Casimir bounds for Cr₆ as a triangle with a dangling site on each vertex

All 6 sites are Cr³⁺ (s = 3/2). H = Σ J Sᵢ·Sⱼ over 6 bonds (model values, cm⁻¹):
J = 20 on 1–3, 2–3
J = 16 on 1–2
J = 12 on 1–4, 2–5, 3–6
Bound E₀, the lowest of its 4096 energies, by splitting H into solvable pieces.

Bounds are rounded outwards (lower ones down, upper ones up). Gaps, the slack and its shares come from the printed numbers.

If H is a sum of pieces, E₀ is at least the sum of their lowest eigenvalues. S(A) sums the spins on the sites A, so S(A)² = Σ s(s+1) + 2Σ Sᵢ·Sⱼ. Two such spins of sizes a and b, coupled to c (written a ⊗ b → c), have S(A)·S(B) = [c(c+1) − a(a+1) − b(b+1)]/2. Images are under (1 2)(4 5).

Minimizing each bond, E₀ ≥ −16×(3/2)×(3/2 + 1) − 2×20×(3/2)×(3/2 + 1) − 3×12×(3/2)×(3/2 + 1) = −345. That would need S₁·S(2,3,4) = −3×3.75 = −11.25, below its minimum −8.25.

A star is a site with some of its neighbours. A linear program shares the couplings among stars:
  8 S₁·S(2,3,4) ≥ −8×(3/2)×(9/2 + 1) = −66; likewise S₂·S(1,3,5)
  12 S₃·S(1,2,6) ≥ −12×(3/2)×(9/2 + 1) = −99
  4 S₁·S₄ ≥ −4×(3/2)×(3/2 + 1) = −15; likewise S₂·S₅
Pairs in several pieces get their full J: 2×8 = 16 on 1–2; 12 + 8 = 20 on 1–3; 8 + 4 = 12 on 1–4 (and pairs equivalent by symmetry). So E₀ ≥ −2×66 − 99 − 2×15 = −261. No weights do better: ⟨Sᵢ·Sⱼ⟩ = −2.25 on 1–2, 1–3, 2–3; −3.75 on 1–4, 2–5, 3–6 obeys all such inequalities at this energy. But it makes S(1,2,3)² = 11.25 + 2×(−3×2.25) = −2.25, below its minimum 0.75.

Adding triangles:
  4 S₁·S(3,4) ≥ −4×(3/2)×(3 + 1) = −24; likewise S₂·S(3,5)
  8 S(1,2,3)² ≥ 8×(1/2)×(3/2) = 6
  8 S₁·S₄ ≥ −8×(3/2)×(3/2 + 1) = −30; likewise S₂·S₅
  12 S₃·S₆ ≥ −12×(3/2)×(3/2 + 1) = −45
Pairs in several pieces get their full J: 16 + 4 = 20 on 1–3; 8 + 4 = 12 on 1–4 (and pairs equivalent by symmetry). Subtract the squares' s(s+1) terms, 24×3.75 = 90. So E₀ ≥ −2×24 + 6 − 2×30 − 45 − 90 = −237.

S(A)², S(B)² and S(A)·S(B) commute, so mixed pieces are solvable too, bonded or not:
  2.2 S(1,2)·S(3,4,5) + 2.05 S(1,2)² + 0.5 S(3,4,5)² is least at 2 ⊗ 7/2 → 3/2: 2.2×(−9) + 2.05×6 + 0.5×15.75 = 0.375
  3.3 S₁·S(2,3,4) + 0.7 S(2,3,4)² is least at 3/2 ⊗ 7/2 → 2: 3.3×(−6.75) + 0.7×15.75 = −11.25 [2 images]
  −3.6 S(1,4)·S(2,5) + 1.35 S(1,4)² + 1.35 S(2,5)² is least at 3 ⊗ 3 → 6: −3.6×9 + 1.35×12 + 1.35×12 = 0
  12 S₃·S(1,2,6) + 2.55 S(1,2,6)² is least at 3/2 ⊗ 7/2 → 2: 12×(−6.75) + 2.55×15.75 = −40.8375
  1.1 S₃·S(1,4) + 1.9 S(1,4)² is least at 3/2 ⊗ 0 → 3/2: 1.1×0 + 1.9×0 = 0 [2 images]
  −3.5 S₃·S(4,5) + 1.3 S(4,5)² is least at 3/2 ⊗ 2 → 7/2: −3.5×3 + 1.3×6 = −2.7
  −5.1 S₆·S(1,2) + 1.9 S(1,2)² is least at 3/2 ⊗ 2 → 7/2: −5.1×3 + 1.9×6 = −3.9
Pairs in several pieces get their full J: 5.1 + 4.1 + 3.8 + 2×3.3 − 3.6 = 16 on 1–2; 12 + 3.3 + 2.2 + 1.4 + 1.1 = 20 on 1–3; 3.8 + 3.3 + 2.7 + 2.2 = 12 on 1–4; 2.2 + 1.4 − 3.6 = 0 on 1–5; 5.1 − 5.1 = 0 on 1–6; 1.4 + 1.1 + 1 − 3.5 = 0 on 3–4; 2.6 + 1 − 3.6 = 0 on 4–5 (and pairs equivalent by symmetry). Subtract the squares' s(s+1) terms, 36.85×3.75 = 138.1875. So E₀ ≥ 0.375 − 2×11.25 − 40.8375 − 2.7 − 3.9 − 138.1875 = −207.75.

Any state's mean energy bounds E₀ from above. A collinear state with 3, 4, 5 down frustrates 1–2 and gives −2×45 − 3×27 + 36 = −135. In a coupled state Sᵢ acts as gᵢS(A) (projection theorem), with g = 1 at first. Joining A to B adds the energy K times the product S(A)·S(B), where K = Σ J gᵢgⱼ over the bonds between them:
  Align S(2,6) to 3: g = 1/2.
  Align S(3,4) to 3: g = 1/2.
  S(2,6) with S₅, 3 ⊗ 3/2 → 3/2: product (3.75 − 12 − 3.75)/2 = −6, K = 12×(1/2) = 6, energy −36; g scales by (12 − 6)/3.75 = 8/5 and −3/5.
  S(2,5,6) with S(3,4), 3/2 ⊗ 3 → 3/2: product (3.75 − 3.75 − 12)/2 = −6, K = 20×(1/2)×(4/5) + 12×(1/2)×(4/5) = 12.8, energy −76.8; g scales by (3.75 − 6)/3.75 = −3/5 and 8/5.
  S₁ with S(2…6), 3/2 ⊗ 3/2 → 0: product (0 − 3.75 − 3.75)/2 = −3.75, K = 16×(−12/25) + 20×(4/5) + 12×(4/5) = 17.92, energy −67.2.
So E₀ ≤ −36 − 76.8 − 67.2 = −180, with S = 0.

method | certified E₀ | relative gap to −196.24
6 bonds | ≥ −345.00 | 76%
+ 12 stars | ≥ −261.00 | 33%
+ 1 triangle | ≥ −237.00 | 21%
9 pieces as above | ≥ −207.75 | 5.9%
best mixed pieces found (<0.1 s) | ≥ −207.65 | 5.8%
SDP, ⟨O†O⟩ ≥ 0 for O linear in the spins (9 moments, <0.1 s) | ≥ −241.88 | 23%
SDP, O quadratic (75 moments, <0.1 s) | ≥ −200.26 | 2.0%
collinear | ≤ −135.00 | 31%
coupled | ≤ −180.00 | 8.3%
diagonalization (blocks ≤ 120, <0.1 s) | −196.25 to −196.24 | 0

Uncertified ⟨Sᵢ·Sⱼ⟩, averaged over images, in the ground state (coupled state in brackets): −0.40 (1.80) on 1–2, −1.84 (−2.70) on 1–3, −3.32 (−3.00) on 1–4, −3.03 (−2.40) on 3–6. The last split's slack, −196.24 + 207.75 = 11.51, divides among its pieces by how far their means in that state (from unrounded correlations) exceed their minima:
piece | mean | minimum | share with images
−3.6 S(1,4)·S(2,5) + 1.35 S(1,4)² + 1.35 S(2,5)² | 2.8 | 0 | 24%
1.1 S₃·S(1,4) + 1.9 S(1,4)² | 1.23 | 0 | 21%
12 S₃·S(1,2,6) + 2.55 S(1,2,6)² | −38.84 | −40.8375 | 17%
−5.1 S₆·S(1,2) + 1.9 S(1,2)² | −2.4 | −3.9 | 13%
3.3 S₁·S(2,3,4) + 0.7 S(2,3,4)² | −10.53 | −11.25 | 13%
−3.5 S₃·S(4,5) + 1.3 S(4,5)² | −1.7 | −2.7 | 9%
2.2 S(1,2)·S(3,4,5) + 2.05 S(1,2)² + 0.5 S(3,4,5)² | 0.66 | 0.375 | 2%
Rounding makes the shares total 99%.

Diagonalization finds S = 0 for the ground state. It puts other total spins, led by 1, above −190.84, so at least 5.4 cm⁻¹ higher.